Weighted clusters for the SU(4) Heisenberg model on the columnar dimer square lattice, J = (0.3, 0.4, 1)

SU(4) spins, each with four colours, sit on the infinite columnar dimer square lattice. Its 2D cell has two sites (A1, A2), and A2(−1,0) is A2 shifted by (−1,0) cells. Each cell's four bonds form three symmetry classes:
class 1, J₁ = 0.3: A1–A2 (making dimers)
class 2, J₂ = 0.4: A1–A2(−1,0) (making dimers)
class 3, J₃ = 1: A1–A1(0,1), A2–A2(0,1) (making chains)
H = Σ J Pᵢⱼ counts each bond once. Pᵢⱼ swaps two sites' colours. Bound the ground-state energy per site, e.

Bounds are rounded outwards (lower ones down, upper ones up). Unless stated otherwise, gaps and percentages come from the printed numbers.

Let p₁, p₂, p₃ be the means of ⟨P⟩ over each class. Then e = 0.15 p₁ + 0.2 p₂ + p₃. The contents of Young diagrams with at most four rows show p₂ ≥ −1 on a bond, p₃ ≥ −1 on a bond and p₁ + p₂ + 2p₃ ≥ −3 on a four-arm star (A1, A2, A1(0,1), A1(0,−1), A2(−1,0)). Multiplying by 0.05, 0.7 and 0.15 and summing gives e ≥ −1.2000.

Any state bounds e from above. These repeat a unit along the given cell vectors, perhaps with commuting or disjoint gates on top, so that interval arithmetic can evaluate them on the infinite lattice.
optimized unit | repeated by | e ≤
four unentangled spins | (1,0) (0,2) | 10⁻⁶
two 8-site clusters | (2,−2) (1,3) | −0.6676
three 8-site clusters joined by six 2-site gates | (2,−2) (1,5) | −0.7103

For Anderson's cluster bound, spread one cell's total couplings, 0.3 for p₁, 0.4 for p₂ and 2 for p₃, over the matching terms in a cluster, to make an operator W. Averaged over its symmetry copies, ⟨W⟩ = 2e in the ground state, so e ≥ λ/2 for its lowest eigenvalue λ. The weights can be tuned, and other terms added with weights that cancel over equivalent places, since neither changes that average. These are four of 20 clusters tried with tuned weights, each the best trade-off of bound and simplicity in its size range, except II, picked as a weaker contrast:
I, A1 with its four neighbours and two further sites: A1, A2(−1,0), A2, A1(0,1), A1(0,−1), A1(0,2), A1(0,−2)
II, a square with four of its eight neighbours: A1, A2, A2(0,1), A1(0,1), A1(1,0), A2(−1,0), A1(1,1), A2(−1,1)
III, A1 with its four neighbours and four further sites: A1, A2(−1,0), A2, A1(0,1), A1(0,−1), A2(−1,1), A2(−1,−1), A1(0,2), A1(0,−2)
IV, A1 with its four neighbours and five further sites: A1, A2(−1,0), A2, A1(−1,0), A1(0,1), A1(0,−1), A2(−1,1), A2(−1,−1), A1(0,2), A1(0,−2)

The table has certified lower bounds on e, with the number of free weights in brackets. The gap is from a row's best bound to the best trial state's energy, relative to 1.0478, that state's depth below the infinite-temperature energy 0.3375.
cluster | sites | bonds by class | equal weights | tuned weights | added pair terms | added three-site terms | gap | seconds
I | 7 | 1+1+4 | −1.0058 | −0.9601 (1) | −0.9593 (2) | −0.9547 (4) | 23% | 0.5
II | 8 | 2+4+4 | −1.1887 | −1.1863 (1) | none free | −1.1863 (2) | 45% | 0.7
III | 9 | 1+3+6 | −1.0096 | −0.9154 (3) | −0.9021 (8) | not run | 18% | 1
IV | 10 | 2+3+6 | −0.9924 | −0.9140 (4) | −0.9006 (12) | not run | 18% | 5
On IV, tuned weights close 28% of the gap from −0.9924 and added pair terms 4.8%. The 7 sites of I beat the 8 of II by 0.2316.

Number the sites of IV from 1 to 10. Each row's terms share its weight evenly.
for | terms | equal weight | mean in a ground state of that W | tuned weight
p₁ | 1–3 | 0.15 | −0.294 | 0.29
p₁ | 2–4 | 0.15 | −0.974 | 0.01
p₂ | 1–2 | 2/15 | 0.104 | 0.25
p₂ | 5–7, 6–8 | 4/15 | −0.127 | 0.15
p₃ | 1–5, 1–6 | 2/3 | −0.789 | 1.3
p₃ | 2–7, 2–8 | 2/3 | −0.952 | 0.07
p₃ | 5–9, 6–10 | 2/3 | −0.920 | 0.63
Equal weights let p₃ be −0.952 on 2–7 but −0.789 on the equivalent 1–5. Tuning gives these two terms the weights 0.035 and 0.65, and both means become −0.779 in a mixture of the tuned W's lowest states. For the Young diagrams [3,3,2,2], [4,2,2,2], [3,3,3,1], [4,3,2,1], [5,2,2,1], W's lowest levels are −1.8286, −1.8273, −1.8264, −1.8197, −1.8162, and no other sector goes below the least of them. With these rounded weights, interval Cholesky factorization proves W ≥ −1.8287, so e ≥ −0.9144. The table's −0.9140 comes from a separate certificate, with the weights tuned to seven decimals.

That optimum still tells apart operators that the lattice makes equivalent. Added terms equalize the sets (a), (b) and (c) in turn, each the best of up to four tried, using five of the eight further free weights.
set | added terms | mean just before its turn | weight
(a) | P on 1–7, 1–8 | 0.335 | 0.03
(a) | P on 2–5, 2–6 | 0.212 | 0.012
(a) | P on 7–9, 8–10 | −0.228 | −0.042
(b) | P on 1–9, 1–10 | −0.243 | 0.071
(b) | P on 5–6 | −0.360 | −0.004
(b) | P on 7–8 | −0.419 | −0.067
(c) | P on 3–5, 3–6 | −0.557 | 0.053
(c) | P on 4–7, 4–8 | −0.657 | −0.053
The seven earlier weights are now 0.232, 0.068, 0.264, 0.136, 1.119, 0.346, 0.535. With this rounding, W ≥ −1.8026, so e ≥ −0.9013, a gain of 0.0131. With unrounded weights, the three steps bring 73%, 19% and 8% of the gain. The table's −0.9006 comes from a separate certificate, with all twelve free weights tuned to seven decimals.

The best lower bound is the table's entry for IV with added pair terms, whose certificate isn't printed. So −0.9006 ≤ e ≤ −0.7103, which is 0.7103 to 0.9006 below the unentangled state's 0. Diagonalizing 8 sites with periods (1,2) (1,−2) gives an uncertified −0.9293, which the lower bound rules out for the infinite lattice.
uncertified mean | optimum of cluster IV | best trial state | difference × coefficient in e
p₁ | −0.8292 | 0.2467 | 0.1614
p₂ | −0.0840 | 0.0691 | 0.0306
p₃ | −0.7594 | −0.7611 | −0.0017
The last column adds up to 0.1903, which is cluster IV's gap.

Retuning cluster I, without added terms, at other values of J₁ gives these bounds, beside its uncertified means:
J₁ | e ≥ | p₁ | p₂ | p₃
−0.3 | −1.0439 | 0.64 | −0.94 | −0.76
−0.1 | −0.9869 | 0.49 | −0.99 | −0.76
0.1 | −0.9569 | 0.10 | −0.99 | −0.76
0.5 | −1.0230 | −1.00 | −0.37 | −0.70
0.7 | −1.1227 | −1.00 | −0.36 | −0.70
1.1 | −1.3224 | −1.00 | −0.36 | −0.70